Order of two Bloch levels at L in a hexagonal lattice with space group P3̄m1

A particle in the infinite continuum has H = −∇² + V, with

V = 0.2 C₁ + 0.2 C₂
C₁ = cos(x + z) + cos(y − z) + cos(x − y − z)
C₂ = cos 2x + cos 2y + cos(2x − 2y)

The coordinates are the phases bᵢ·r of the cell's reciprocal basis, so ∇² = ∂x² + ∂x∂y + ∂y² + 1.5∂z², with energies in units of ħ²b₁²/2m. Reciprocal vectors G = (h, j, l) have integer entries, and |G|² = h² + hj + j² + 1.5l².

At Bloch vector k = (1/2, 0, 1/2), sector A is odd under (x, y, z) → (x, x − y, z) and (−x, −x + y, −z). Sector B is even under (−x, −x + y, −z), and odd under (x, x − y, z). Bound their lowest levels, E_A and E_B, and Δ = E_B − E_A.

Bounds are rounded outwards (lower ones down, upper ones up). Percentages, and bounds on Δ for this V, come from the printed numbers.

Term by term V ≥ −(0.2×3 + 0.2×3) = −1.2, and subdividing the cell proves V ≥ v = −0.901.

Sector A has symmetrized waves of kinetic energy 1.125, 2.125, 2.125, …, of which 16 are needed.

function | kinetic energy t | mean square
f₁ = sin(x/2 − y) sin(z/2) | 1.125 | 1/4
f₂ = cos(3x/2 − y + z/2) − cos(x/2 + y + z/2) | 2.125 | 1
f₃ = cos(3x/2 − y − z/2) − cos(x/2 + y − z/2) | 2.125 | 1
f₄ = cos(3x/2 − 2y − z/2) − cos(x/2 − 2y + z/2) | 3.625 | 1
f₅ = cos(5x/2 − y + z/2) − cos(3x/2 + y + z/2) | 5.125 | 1
f₆ = cos(5x/2 − y − z/2) − cos(3x/2 + y − z/2) | 5.125 | 1
f₇ = cos(3x/2 − y + 3z/2) − cos(x/2 + y + 3z/2) | 5.125 | 1
f₈ = cos(5x/2 − 2y − z/2) − cos(x/2 + 2y − z/2) | 5.625 | 1
f₉ = cos(3x/2 − 2y + 3z/2) − cos(x/2 − 2y − 3z/2) | 6.625 | 1
f₁₀ = cos(3x/2 − 2y − 3z/2) − cos(x/2 − 2y + 3z/2) | 6.625 | 1
f₁₁ = sin(3x/2 − 3y) sin(z/2) | 7.125 | 1/4
f₁₂ = cos(5x/2 − y + 3z/2) − cos(3x/2 + y + 3z/2) | 8.125 | 1
f₁₃ = cos(5x/2 − 3y + z/2) − cos(x/2 − 3y − z/2) | 8.125 | 1
f₁₄ = cos(5x/2 − 3y − z/2) − cos(x/2 − 3y + z/2) | 8.125 | 1
f₁₅ = cos(7x/2 − y + z/2) − cos(5x/2 + y + z/2) | 10.125 | 1
f₁₆ = cos(7x/2 − 3y + z/2) − cos(x/2 + 3y + z/2) | 11.125 | 1

C₁f₁ = (1/4) f₂ − (1/4) f₄ − (1/4) f₇ + (1/4) f₁₀
C₂f₁ = (1/4) f₂ − (1/4) f₃ − (1/4) f₅ + (1/4) f₆ − (1/4) f₁₃ + (1/4) f₁₄
Vf₁ = 0.1 f₂ − 0.05 f₃ − 0.05 f₄ − 0.05 f₅ + 0.05 f₆ − 0.05 f₇ + 0.05 f₁₀ − 0.05 f₁₃ + 0.05 f₁₄
C₁f₂ = f₁ + (1/2) f₈ + (1/2) f₉ + (1/2) f₁₂
C₂f₂ = f₁ − (1/2) f₃ − (1/2) f₅ − f₁₁ + (1/2) f₁₅ + (1/2) f₁₆
Vf₂ = 0.4 f₁ − 0.1 f₃ − 0.1 f₅ + 0.1 f₈ + 0.1 f₉ − 0.2 f₁₁ + 0.1 f₁₂ + 0.1 f₁₅ + 0.1 f₁₆

So f₁ has energy θ = 1.125, and squared couplings (after normalization) w₂ = 0.1²×4 = 0.04, w₃ = 0.05²×4 = 0.01, w₄ = 0.05²×4 = 0.01, w₅ = 0.05²×4 = 0.01, w₆ = 0.05²×4 = 0.01, w₇ = 0.05²×4 = 0.01, w₁₀ = 0.05²×4 = 0.01, w₁₃ = 0.05²×4 = 0.01 and w₁₄ = 0.05²×4 = 0.01. Orthogonal to f₁ and f₂, H ≥ t + v ≥ 2.125 − 0.901 = 1.224. So E = 1.031 is a lower bound if the Schur complement of H − E on f₁ and f₂ is nonnegative. Each other function lowers that by at most the product of its couplings over t + v − E, which leaves 1/4 × [[a, b], [b, c]], with
a = 0.094 − 0.01/0.193 − 0.01/1.693 − 0.03/3.193 − 0.01/4.693 − 0.02/6.193 ≥ 0.0215
c = 4.376 − 0.04/0.193 − 0.04/3.193 − 0.04/3.693 − 0.04/4.693 − 0.04/5.193 − 0.04/6.193 − 0.04/8.193 − 0.04/9.193 ≥ 4.1134
|b| = |0.4 − 0.02/0.193 − 0.02/3.193| ≤ 0.2902
As a > 0 and ac ≥ b², E_A ≥ 1.031. From above, f₁ + u f₂ has energy (1.125 + 0.8 u + 8.5 u²)/(1 + 4 u²), and u = −0.096 gives E_A ≤ 1.087.

Sector B starts at t = 1.125, 2.125, 2.125, …, of which 16 are needed.

function | t | mean square
g₁ = sin(x/2 − y) cos(z/2) | 1.125 | 1/4
g₂ = sin(3x/2 − y + z/2) − sin(x/2 + y + z/2) | 2.125 | 1
g₃ = sin(3x/2 − y − z/2) − sin(x/2 + y − z/2) | 2.125 | 1
g₄ = sin(3x/2 − 2y + z/2) + sin(x/2 − 2y − z/2) | 3.625 | 1
g₅ = sin(3x/2 − 2y − z/2) + sin(x/2 − 2y + z/2) | 3.625 | 1
g₆ = sin(x/2 − y) cos(3z/2) | 4.125 | 1/4
g₇ = sin(5x/2 − y + z/2) − sin(3x/2 + y + z/2) | 5.125 | 1
g₈ = sin(5x/2 − y − z/2) − sin(3x/2 + y − z/2) | 5.125 | 1
g₉ = sin(3x/2 − y + 3z/2) − sin(x/2 + y + 3z/2) | 5.125 | 1
g₁₀ = sin(3x/2 − 2y − 3z/2) + sin(x/2 − 2y + 3z/2) | 6.625 | 1
g₁₁ = sin(3x/2 − 3y) cos(z/2) | 7.125 | 1/4
g₁₂ = sin(5x/2 − 3y + z/2) + sin(x/2 − 3y − z/2) | 8.125 | 1
g₁₃ = sin(5x/2 − 3y − z/2) + sin(x/2 − 3y + z/2) | 8.125 | 1
g₁₄ = sin(5x/2 − 2y − 3z/2) − sin(x/2 + 2y − 3z/2) | 8.625 | 1
g₁₅ = sin(7x/2 − y − z/2) − sin(5x/2 + y − z/2) | 10.125 | 1
g₁₆ = sin(7x/2 − 3y − z/2) − sin(x/2 + 3y − z/2) | 11.125 | 1

C₁g₁ = (1/4) g₂ + (1/4) g₅ + (1/4) g₉ + (1/4) g₁₀
C₂g₁ = −(1/4) g₂ − (1/4) g₃ + (1/4) g₇ + (1/4) g₈ + (1/4) g₁₂ + (1/4) g₁₃
Vg₁ = −0.05 g₃ + 0.05 g₅ + 0.05 g₇ + 0.05 g₈ + 0.05 g₉ + 0.05 g₁₀ + 0.05 g₁₂ + 0.05 g₁₃
C₁g₃ = (1/2) g₄ + g₆ + (1/2) g₇ + (1/2) g₁₄
C₂g₃ = −g₁ + (1/2) g₂ − (1/2) g₈ + g₁₁ + (1/2) g₁₅ + (1/2) g₁₆
Vg₃ = −0.2 g₁ + 0.1 g₂ + 0.1 g₄ + 0.2 g₆ + 0.1 g₇ − 0.1 g₈ + 0.2 g₁₁ + 0.1 g₁₄ + 0.1 g₁₅ + 0.1 g₁₆

Here θ = 1.125, and w₃ = 0.05²×4 = 0.01, w₅ = 0.05²×4 = 0.01, w₇ = 0.05²×4 = 0.01, w₈ = 0.05²×4 = 0.01, w₉ = 0.05²×4 = 0.01, w₁₀ = 0.05²×4 = 0.01, w₁₂ = 0.05²×4 = 0.01 and w₁₃ = 0.05²×4 = 0.01. Keeping g₁ and g₃, with E = 1.0931 below 2.125 − 0.901:
a = 0.0319 − 0.01/1.6309 − 0.03/3.1309 − 0.01/4.6309 − 0.02/6.1309 ≥ 0.01076
c = 4.1276 − 0.04/0.1309 − 0.04/1.6309 − 0.04/2.1309 − 0.08/3.1309 − 0.04/5.1309 − 0.04/6.6309 − 0.04/8.1309 − 0.04/9.1309 ≥ 3.73004
b = −0.2
As a > 0 and ac ≥ b², E_B ≥ 1.0931. From above, g₁ + u g₃ has energy (1.125 − 0.4 u + 8.5 u²)/(1 + 4 u²), and u = 0.05 gives E_B ≤ 1.1151.

So far 0.0061 ≤ Δ ≤ 0.0841, which already puts A lower. Now let P project on a sector's n functions of least kinetic energy, listed above or not. Ritz's upper bound ignores the rest. Schur's lower bound keeps the couplings to them, but lowers V to −0.901 among them. Aronszajn's lowers W = V + 0.901 ≥ 0 to WP(PWP)⁻¹PW, and also bounds the second level, which Temple's inequality needs.

sector | n | Ritz (upper) | Schur | Aronszajn | Temple | (upper − best lower)/splitting | time
A | 1 | 1.13 | 0.93 | 0.95 | −0.09 | 549% | 4 ms
A | 3 | 1.081 | 1.061 | 1.062 | 1.011 | 58% | 3 ms
A | 10 | 1.0709 | 1.0653 | 1.0654 | 1.0382 | 17% | 4 ms
A | 23 | 1.06629 | 1.06615 | 1.06615 | 1.06503 | 0.43% | 6 ms
A | 53 | 1.0661731 | 1.0661695 | 1.0661695 | 1.0661165 | 0.011% | 19 ms
A | 120 | 1.06616974 | 1.06616973 | 1.06616973 | 1.06616965 | 3.1×10⁻⁵% | 30 ms
B | 1 | 1.125 | 1.047 | 1.052 | 0.316 | 223% | 4 ms
B | 3 | 1.116 | 1.093 | 1.094 | 1.035 | 67% | 4 ms
B | 10 | 1.1035 | 1.0981 | 1.0982 | 1.0711 | 16% | 5 ms
B | 23 | 1.099001 | 1.098949 | 1.098949 | 1.098444 | 0.16% | 6 ms
B | 53 | 1.0989580 | 1.0989534 | 1.0989535 | 1.0988843 | 0.014% | 10 ms
B | 120 | 1.09895378 | 1.09895376 | 1.09895376 | 1.09895371 | 6.1×10⁻⁵% | 33 ms

Hence 0.03278402 ≤ Δ ≤ 0.03278405, and A is lower. Among all the levels at this k (uncertified), E_A is band 5 and E_B is band 7.

First-order perturbation theory gives Δ = 0, missing the splitting. Second order gives 1.125 − 0.05/1 − 0.01/2.5 − 0.03/4 − 0.01/5.5 − 0.02/7 ≈ 1.058825 for A, which is provably too low, by about 22% of |Δ|. For B it gives 1.125 − 0.01/1 − 0.01/2.5 − 0.03/4 − 0.01/5.5 − 0.02/7 ≈ 1.098825, which is provably too low, by about 0.39% of |Δ|.

With λV in place of V, the two unrounded second-order sums predict Δ ≈ 0.04 λ².

λ | predicted | certified Δ
−1 | 0.0400 | [0.0434, 0.0435]
0.25 | 0.00250 | [0.00239, 0.00240]
0.5 | 0.0100 | [0.00915, 0.00916]
1 | 0.0400 | [0.0327, 0.0328]
2 | 0.160 | [0.101, 0.102]
4 | 0.640 | [0.227, 0.228]